Two-electron density-matrix bounds for GeAs, (9e, 8o)

The bond length is set to 2.14 Å. H is the Coulomb Hamiltonian of 9 electrons in the 8 natural orbitals of a ²A₁ CASSCF/cc-pVDZ solution, with 28 inner orbitals (14 a₁, 2 a₂, 6 b₁, 6 b₂) kept full. This finite model is defined by its integrals in double precision, and its lower bounds say nothing about the continuum.

Orbitals (C2v labels; main atomic weights):
1 (a₁): σ; As 4s 62%, Ge 4s 24%
2 (a₁): nonbonding σ; Ge 4s 51%, As 4p 23%
3 (b₁), 4 (b₂): π; As 4p 61%, Ge 4p 38%
5 (a₁): σ; Ge 4p 44%, As 4p 38%
6 (b₁), 7 (b₂): π*; Ge 4p 61%, As 4p 38%
8 (a₁): σ*; Ge 4p 39%, As 4p 32%

The determinant Φ with occupations |22221000⟩ and unpaired spins up lies at −4309.4489 hartree. E is H's lowest doublet eigenvalue, in millihartree (mEh) from there, and −E will be called the correlation energy. How closely does each positivity condition bound E, and what does it forbid?

Energy bounds are rounded outwards (lower ones down, upper ones up). The gaps and percentages that follow come from the printed numbers, and are rounded down where marked ≥.

⟨H⟩ is linear in the one- and two-electron density matrices (the moments), so its minimum under conditions that every state obeys is a lower bound, here certified in interval arithmetic. The minimizing moments are called the optimum. With annihilators a, occupations n = a†a and their total N, ⟨B†B⟩ ≥ 0 for any linear combination B of monomials aa (D), a†a† (Q) or a†a (G). For aaa (T1) or a†aa (T2), the three-electron terms cancel in ⟨B†B + BB†⟩ ≥ 0. With S_z = S = 1/2, the sum rules are ⟨X(N↑ − 5)⟩ = ⟨X(N↓ − 4)⟩ = ⟨XS₊⟩ = 0 for X = 1 or a†a. They fix 10 ↑↑, 20 ↑↓ and 6 ↓↓ electron pairs, and 3, 12 and 6 hole pairs. The 876 distinct moments fill blocks of these sizes.
operators | A₁ | A₂ | B₁ | B₂
D, Q, ΔS_z = 0 | 24 | 8 | 16 | 16
D, Q, ΔS_z = ±1 | 8 | 4 | 8 | 8
G, ΔS_z = 0 | 48 | 16 | 32 | 32
G, ΔS_z = ±1 | 24 | 8 | 16 | 16
T1, ΔS_z = ±1/2 | 64 | 48 | 56 | 56
T1, ΔS_z = ±3/2 | 12 | 16 | 14 | 14
T2, ΔS_z = ±1/2 | 224 | 144 | 184 | 184
T2, ΔS_z = ±3/2 | 64 | 48 | 56 | 56

H couples Φ by V = 122 mEh to a function with occupations |22111110⟩ that lies Δ = 508 above it, so those two alone reach about Δ/2 − √(V² + Δ²/4) = −28. Full CI (616 ²A₁ functions) gives a state Ψ with the leading weights |22221000⟩ 0.872, |22111110⟩ 0.023, |22021200⟩ 0.022, |22201020⟩ 0.022, |21122100⟩ 0.010, |21212010⟩ 0.010 and occupations 1.992, 1.946, 1.903, 1.903, 1.018, 0.104, 0.104, 0.030. Another doublet lies only about 13 mEh higher, so an optimum may resemble a mixture of states more than Ψ. Ψ proves E ≤ −96.726 and is numerically exact, so a lower bound's gap to that is its own slack. Among cheaper upper bounds, CISD (79 functions) gives −85.3, CISDT (258 functions) gives −90.2 and CISDTQ (478 functions) gives −96.08, with excitations counted by orbital occupations.

In the ladder, Pauli caps each spin orbital at one electron. An eigenvalue is the least value of a condition's mean square over B with coefficients of norm 1, and the last column has those below −10⁻⁵ of the next two conditions, at each optimum.
conditions | E ≥ | gap | gap over −E | seconds | eigenvalues
D | −4311 | 4214.274 | 4357% | 0.6 | Q −3.3, G −15
D+Pauli | −2738 | 2641.274 | 2731% | 0.6 | Q −0.99, G −5.4
DQ | −681 | 584.274 | 604% | 0.6 | G −2.0, T1 −0.43
DG | −144.8 | 48.074 | 50% | 0.8 | Q −0.10, T1 −0.096
DQG | −118.5 | 21.774 | 23% | 0.9 | T1 −0.026, T2 −0.031
DQG+T1 | −108.28 | 11.554 | 12% | 1.5 | T2 −0.0098
DQG+T2 | −97.885 | 1.159 | 1.2% | 9.4 | –
DQG+T1+T2 | −97.885 | 1.159 | 1.2% | 11 | –

D alone lets orbital 2 [nonbonding σ] hold 4.27 electrons, and Pauli closes 37% of the D gap.

The D+Pauli optimum violates Q, for example on orbitals 1 [σ] and 2 [nonbonding σ]. Take B₁ = a†₁↑a†₁↓ and B₂ = a†₂↑a†₂↓.
rounded mean of | Ψ | D+Pauli
B₁†B₁ = (1−n₁↑)(1−n₁↓) = 1 − n₁↑ − n₁↓ + n₁↑n₁↓ | 0.001 | 0.547
B₂†B₂ = (1−n₂↑)(1−n₂↓) = 1 − n₂↑ − n₂↓ + n₂↑n₂↓ | 0.009 | 0.171
B₁†B₂ = a₁↓a₁↑a†₂↑a†₂↓ = a†₂↑a†₂↓a₁↓a₁↑ | 0.002 | −1.311
In the last column the cross term's size exceeds the Cauchy–Schwarz limit √(0.547×0.171) = 0.306. For B = B₁ + B₂, ⟨B†B⟩ = 0.547 + 0.171 − 2×1.311 = −1.904, against 0.014 in Ψ. In all, Q closes 78% of the D+Pauli gap. Imposing this 2×2 block alone gives E ≥ −2686, or 2.5% of the gain from Q. All of Q on these 2 orbitals gives E ≥ −2659, or 3.8% of that gain.

The DQ optimum violates G, for example on orbitals 4 [π] and 7 [π*]. Take B₁ = a†₇↑a₄↑ and B₂ = a†₄↓a₇↓.
rounded mean of | Ψ | DQ
B₁†B₁ = n₄↑(1−n₇↑) = n₄↑ − n₄↑n₇↑ | 0.941 | 0.453
B₂†B₂ = (1−n₄↓)n₇↓ = n₇↓ − n₄↓n₇↓ | 0.042 | −0.096
B₁†B₂ = a†₄↑a₇↑a†₄↓a₇↓ = a†₄↑a†₄↓a₇↓a₇↑ | −0.153 | −0.475
The last column's −0.096 for B₂ is already impossible, and the cross term makes it worse. For B = B₁ + B₂, ⟨B†B⟩ = 0.453 − 0.096 − 2×0.475 = −0.593, against 0.677 in Ψ. In all, G closes 96% of the DQ gap. Imposing this 2×2 block alone gives E ≥ −678, or 0.5% of the gain from G. All of G on these 2 orbitals gives E ≥ −677, or 0.7% of that gain.

The DG optimum violates Q, for example on orbitals 3, 4 [π]. Take B₁ = a†₄↑a†₄↓ and B₂ = a†₃↑a†₃↓.
rounded mean of | Ψ | DG
B₁†B₁ = (1−n₄↑)(1−n₄↓) = 1 − n₄↑ − n₄↓ + n₄↑n₄↓ | 0.027 | 0.019
B₂†B₂ = (1−n₃↑)(1−n₃↓) = 1 − n₃↑ − n₃↓ + n₃↑n₃↓ | 0.027 | 0.019
B₁†B₂ = a₄↓a₄↑a†₃↑a†₃↓ = a†₃↑a†₃↓a₄↓a₄↑ | 0.005 | −0.044
In the last column the cross term's size exceeds the Cauchy–Schwarz limit √(0.019×0.019) = 0.019. For B = B₁ + B₂, ⟨B†B⟩ = 0.019 + 0.019 − 2×0.044 = −0.050, against 0.064 in Ψ. In all, Q closes 55% of the DG gap. Imposing this 2×2 block alone gives E ≥ −144.5, or 1.1% of the gain from Q. All of Q on these 2 orbitals gives E ≥ −144.4, or 1.5% of that gain.

The DQG optimum violates T1, for example on orbitals 3 [π] and 6 [π*]. For B = a₆↑a₃↓a₃↑ (braces are anticommutators), {B†, B} = n₃↑n₃↓n₆↑ + (1−n₃↑)(1−n₃↓)(1−n₆↑) = 1 − n₃↑ − n₃↓ − n₆↑ + n₃↑n₃↓ + n₃↑n₆↑ + n₃↓n₆↑ has the mean 0.005 in Ψ, but −0.011 in that optimum. In all, T1 closes 47% of the DQG gap. Imposing this inequality alone gains next to nothing. All of T1 on these 2 orbitals gains next to nothing.

The DQG optimum violates T2, for example on orbitals 4 [π] and 6, 7 [π*]. For B = a†₆↑a₇↓a₄↓, {B†, B} = n₄↓(1−n₆↑)n₇↓ + (1−n₄↓)n₆↑(1−n₇↓) = n₆↑ − n₄↓n₆↑ + n₄↓n₇↓ − n₆↑n₇↓ has the mean 0.005 in Ψ, but −0.017 in that optimum. In all, T2 closes 95% of the DQG gap. Imposing this inequality alone gains next to nothing. All of T2 on these 3 orbitals gives E ≥ −118.0, or 2.4% of the gain from T2.

The DQG+T1 optimum violates T2, for example on orbitals 3, 4 [π] and 6, 7 [π*]. Take B₁ = a†₄↓a₇↑a₃↑ and B₂ = a†₇↓a₇↑a₆↑.
rounded mean of | Ψ | DQG+T1
{B₁†, B₁} = n₃↑(1−n₄↓)n₇↑ + (1−n₃↑)n₄↓(1−n₇↑) = n₄↓ − n₃↑n₄↓ + n₃↑n₇↑ − n₄↓n₇↑ | 0.059 | 0.071
{B₂†, B₂} = n₆↑n₇↑(1−n₇↓) + (1−n₆↑)(1−n₇↑)n₇↓ | 0.010 | 0.002
{B₁†, B₂} = [n₇↑ + (1−n₇↑)]a†₃↑a†₇↓a₆↑a₄↓ = a†₃↑a†₇↓a₆↑a₄↓ | −0.018 | −0.023
In the last column the cross term's size exceeds the Cauchy–Schwarz limit √(0.071×0.002) = 0.012. For B = B₁ + 3B₂, ⟨B†B + BB†⟩ = 0.071 + 9×0.002 − 6×0.023 = −0.049, against 0.041 in Ψ. In all, T2 closes 90% of the DQG+T1 gap. Imposing this 2×2 block alone gives E ≥ −108.19, or 0.9% of the gain from T2. All of T2 on these 4 orbitals gives E ≥ −107.70, or 5.6% of that gain.

The optima's moments, here and above, are uncertified. In this selection, n with no arrow counts both spins, and S is an orbital's spin.
rounded mean of | Ψ | DQG+T1+T2 | DQG+T1 | DQG | DQ
n₁ | 1.992 | 1.991 | 1.986 | 1.981 | 1.705
n₂ | 1.946 | 1.944 | 1.940 | 1.932 | 1.413
n₃, n₄ | 1.903 | 1.895 | 1.817 | 1.743 | 1.335
n₅ | 1.018 | 1.027 | 1.161 | 1.303 | 1.287
n₆, n₇ | 0.104 | 0.109 | 0.121 | 0.127 | 0.692
n₈ | 0.030 | 0.031 | 0.037 | 0.046 | 0.540
a†₆↑a†₆↓a₃↓a₃↑ | −0.153 | −0.155 | −0.153 | −0.150 | −0.475
a†₆↑a†₆↓a₂↓a₂↑ | −0.056 | −0.057 | −0.074 | −0.098 | −0.208
a†₈↑a†₈↓a₂↓a₂↑ | −0.038 | −0.039 | −0.054 | −0.057 | −0.136
S₃·S₆ | −0.020 | −0.018 | −0.018 | −0.011 | 0.206
S₃·S₄ | −0.013 | −0.014 | −0.016 | −0.029 | 0.000

So −97.885 ≤ E ≤ −96.726. CISD provably holds at least 85.3/118.5 ≥ 71.9% of the correlation energy by DQG, and 85.3/97.885 ≥ 87.1% by DQG+T1+T2.